Building Bazley's bound for ¹A₁, ³A₁ and ³B₂ in LiH₂³⁺ (isosceles triangle with apex angle 120°, R = 2.5 bohr)

Two electrons move in the continuum around fixed nuclei: H(1) and H(2) are each a distance R from Li, at an angle of 120°, where R = 2.5. In atomic units Ĥ = h₁ + h₂ + 1/r₁₂, with h = −∇²/2 − 1/r_H(1) − 3/r_Li − 1/r_H(2). Energies omit the nuclear repulsion, 2·3/2.5 + 1/4.33 ≈ 2.631. The point group is C2v, with H(1) at (0, 2.17, −0.75), Li at (0, 0, 0.50) and H(2) at (0, −2.17, −0.75). In each of the sectors ¹A₁ (totally symmetric), ³A₁ and ³B₂ (transforming like y), the levels are E₀ ≤ E₁ ≤ …, with each multiplet counted once. Which configurations carry the lower bound on E₀?

Bounds are rounded outwards (lower ones down, upper ones up). Gaps and percentages come from the printed numbers.

The states of h below −0.566 are counted by the eigenvalues above 1 of its Birman–Schwinger kernel. Expanding that in 1950 Sturmians, with a bound on the rest, shows that eigenvalue number 31 is at most 0.98, so there are only 30: 13×a₁ + 7×b₂ + 7×b₁ + 3×a₂. Gaussian orbitals |i⟩ approximate those, and 7×a₁ + 4×b₂ + 3×b₁ + a₂ more, marked °, allow for correlation. Bounds on their residuals prove h ≥ Σ eᵢ|i⟩⟨i| − 0.566(1 − P), where P projects on all 45. These are the main ones used below, with their radius about the centre of charge, their mean inverse distance from each kind of centre (which shows where they sit) and their e:

orbital | √⟨r²⟩ | ⟨1/r_H(1)⟩ | ⟨1/r_Li⟩ | e
1a₁ | 0.757 | 0.40 | 3.01 | −5.312
2a₁ | 1.89 | 0.58 | 0.69 | −2.124
1b₂ | 1.94 | 0.58 | 0.66 | −2.104
3a₁ | 2.1 | 0.35 | 0.78 | −1.784
2b₂ | 2.5 | 0.57 | 0.58 | −1.461
4a₁ | 2.5 | 0.57 | 0.56 | −1.426
5a₁ | 2.9 | 0.38 | 0.45 | −1.186
3b₂ | 3.4 | 0.35 | 0.41 | −1.093
6a₁ | 3.3 | 0.31 | 0.40 | −1.065
4b₂ | 3.9 | 0.37 | 0.29 | −0.856
9a₁ | 4.9 | 0.28 | 0.28 | −0.745
11a₁ | 4.9 | 0.23 | 0.27 | −0.701
7b₂ | 5.7 | 0.22 | 0.25 | −0.656
15a₁° | 3.8 | 0.36 | 0.53 | −0.336
16a₁° | 3.1 | 0.38 | 0.74 | −0.260
10b₂° | 3.0 | 0.41 | 0.77 | −0.257
20a₁° | 1.2 | 0.40 | 4.47 | 2.805

Without repulsion a configuration has its bare energy, the sum of its e. A state with an electron outside P is only known to lie above −5.312 − 0.566 = −5.878, a ceiling on every bound from these orbitals. Bazley's projection restores part of the repulsion: by Cauchy–Schwarz, 1/r₁₂ is at least the operator that is (Q r₁₂ Q)⁻¹ on a set Q of configurations and 0 elsewhere, so that replacement lowers every level. A bound is set either by an eigenvalue of the matrix inside Q or by something left outside. Q starts from the lowest configuration. Each later step adds the lowest one outside if that holds the bound down, and otherwise the one that gains most at that step. The first few give a certificate: with their bare energies D on a diagonal and a rounded matrix M ≥ Q r₁₂ Q, completing squares in D + M⁻¹ − x leaves as many negative ones as there are eigenvalues below x. That is done with the exact M⁻¹ and shown rounded, without terms under 0.0005, and rounding M and x can leave it a little below the table's row for the same configurations. The conclusions use each table's last row, and not these short certificates.

¹A₁ has 20·21/2 (a₁⊗a₁) + 11·12/2 (b₂⊗b₂) + 10·11/2 (b₁⊗b₁) + 4·5/2 (a₂⊗a₂) = 341 configurations. From above, 128 correlated Gaussians give −8.8830, which leaves 1.7410 to recover from bare (1a₁)².

added to Q | its bare energy | bound set by | E₀ ≥ | recovered
(1a₁)² | −5.312 − 5.312 = −10.624 | Q's matrix | −9.251 | 78.9%
1a₁ 20a₁° | −5.312 + 2.805 = −2.507 | Q's matrix | −9.224 | 80.4%
1a₁ 2a₁ | −5.312 − 2.124 = −7.436 | Q's matrix | −9.203 | 81.6%
1a₁ 4a₁ | −5.312 − 1.426 = −6.738 | Q's matrix | −9.186 | 82.6%
1a₁ 3a₁ | −5.312 − 1.784 = −7.096 | Q's matrix | −9.172 | 83.4%
1a₁ 16a₁° | −5.312 − 0.260 = −5.572 | Q's matrix | −9.165 | 83.8%
1a₁ 9a₁ | −5.312 − 0.745 = −6.057 | Q's matrix | −9.158 | 84.2%
all 341 |  | Q's matrix | −9.016 | 92.4%

For the first three, with x = −9.206:

rows of M | rows of M⁻¹, to four decimals | diagonal of D + M⁻¹ − x
0.729  −0.121  −0.157 | 1.4302  0.1981  0.1190 | 0.0122
−0.121  0.911  −0.062 | 0.1981  1.1275  0.0508 | 7.8265
−0.157  −0.062  1.990 | 0.1190  0.0508  0.5135 | 2.2835

The quadratic form is about 7.826(v₂ + 0.025v₁ + 0.006v₃)² + 2.283(v₃ + 0.052v₁)² + 0.0012v₁². Outside Q nothing is below 1a₁ 3a₁ at −7.096, so E₀ ≥ −9.206, against the table's −9.203.

³A₁ has 20·19/2 (a₁⊗a₁) + 11·10/2 (b₂⊗b₂) + 10·9/2 (b₁⊗b₁) + 4·3/2 (a₂⊗a₂) = 296 configurations. From above, 256 correlated Gaussians give −6.8941, which leaves 0.5419 to recover from bare 1a₁ 2a₁.

added to Q | its bare energy | bound set by | E₀ ≥ | recovered
1a₁ 2a₁ | −5.312 − 2.124 = −7.436 | 1a₁ 3a₁ | −7.096 | 62.7%
1a₁ 3a₁ | −5.312 − 1.784 = −7.096 | Q's matrix | −6.947 | 90.2%
1a₁ 5a₁ | −5.312 − 1.186 = −6.498 | Q's matrix | −6.941 | 91.3%
1a₁ 4a₁ | −5.312 − 1.426 = −6.738 | Q's matrix | −6.936 | 92.3%
1a₁ 6a₁ | −5.312 − 1.065 = −6.377 | Q's matrix | −6.932 | 93.0%
1a₁ 15a₁° | −5.312 − 0.336 = −5.648 | Q's matrix | −6.930 | 93.4%
1a₁ 11a₁ | −5.312 − 0.701 = −6.013 | Q's matrix | −6.929 | 93.6%
all 296 |  | Q's matrix | −6.911 | 96.9%

For the first three, with x = −6.941:

rows of M | rows of M⁻¹, to four decimals | diagonal of D + M⁻¹ − x
2.037  −0.171  −0.372 | 0.5075  0.0536  0.0663 | 0.0125
−0.171  1.814  −0.157 | 0.0536  0.5595  0.0362 | 0.4045
−0.372  −0.157  2.973 | 0.0663  0.0362  0.3466 | 0.7896

The quadratic form is about 0.790(v₃ + 0.084v₁ + 0.046v₂)² + 0.403(v₂ + 0.125v₁)² + 0.0006v₁². Outside Q nothing is below 1a₁ 4a₁ at −6.738, so E₀ ≥ −6.941.

³B₂ has 20·11 (a₁⊗b₂) + 10·4 (b₁⊗a₂) = 260 configurations. From above, 256 correlated Gaussians give −6.8584, which leaves 0.5576 to recover from bare 1a₁ 1b₂.

added to Q | its bare energy | bound set by | E₀ ≥ | recovered
1a₁ 1b₂ | −5.312 − 2.104 = −7.416 | Q's matrix | −6.910 | 90.7%
1a₁ 2b₂ | −5.312 − 1.461 = −6.773 | Q's matrix | −6.903 | 92.0%
1a₁ 3b₂ | −5.312 − 1.093 = −6.405 | Q's matrix | −6.896 | 93.3%
1b₂ 3a₁ | −2.104 − 1.784 = −3.888 | Q's matrix | −6.894 | 93.6%
1a₁ 7b₂ | −5.312 − 0.656 = −5.968 | Q's matrix | −6.893 | 93.8%
1a₁ 10b₂° | −5.312 − 0.257 = −5.569 | Q's matrix | −6.891 | 94.2%
2a₁ 2b₂ | −2.124 − 1.461 = −3.585 | Q's matrix | −6.890 | 94.3%
all 260 |  | Q's matrix | −6.874 | 97.2%

For the first three, with x = −6.897:

rows of M | rows of M⁻¹, to four decimals | diagonal of D + M⁻¹ − x
1.976  −0.530  −0.374 | 0.5502  0.1195  0.0638 | 0.0312
−0.530  2.413  0.052 | 0.1195  0.4405  0.0070 | 0.5645
−0.374  0.052  3.130 | 0.0638  0.0070  0.3270 | 0.8190

The quadratic form is about 0.819(v₃ + 0.078v₁ + 0.008v₂)² + 0.564(v₂ + 0.211v₁)² + 0.0012v₁². Outside Q nothing is below 1a₁ 4b₂ at −6.168, so E₀ ≥ −6.897, against the table's −6.896.

Taking out of the full Q every configuration with an orbital of one symmetry lowers the bounds by:

orbitals | ¹A₁ | ³A₁ | ³B₂
a₁ | 1.608 (to bare (1a₁)²) | 0.525 (to bare 1a₁ 2a₁) | 0.542 (to bare 1a₁ 1b₂)
b₂ | 0.021 | 0.004 | 0.542 (to bare 1a₁ 1b₂)
b₁ | 0.022 | 0.001 | 0.002
a₂ | 0.001 | under 0.001 | 0.002

The full bounds took 31 s. In the vector that attains each (uncertified), the slack comes from the projected repulsion and from replacing h by e. Those two parts reach from the unrounded bound up to that vector's own true energy, and so need not add up to the gap to the Gaussians' upper bound. That gap is also given relative to the ionization energy (the ion's ground energy, from a separate trial function, less this level's upper bound: −5.301 + 8.883 = 3.582 for ¹A₁, −5.301 + 6.894 = 1.593 for ³A₁, −5.301 + 6.858 = 1.557 for ³B₂).

sector | leading weights | true − projected repulsion | ⟨h₁ + h₂⟩ − bare | gap
¹A₁ | (1a₁)² 0.978, 1a₁ 2a₁ 0.0077, 1a₁ 3a₁ 0.0038 | 1.6369 − 1.5136 = 0.1233 | 0.0254 | 0.1330 (3.7%)
³A₁ | 1a₁ 2a₁ 0.944, 1a₁ 4a₁ 0.023, 1a₁ 3a₁ 0.015 | 0.4874 − 0.4854 = 0.0020 | 0.0145 | 0.0169 (1.1%)
³B₂ | 1a₁ 1b₂ 0.931, 1a₁ 2b₂ 0.056, 1a₁ 3b₂ 0.0094 | 0.4934 − 0.4911 = 0.0023 | 0.0138 | 0.0156 (1.0%)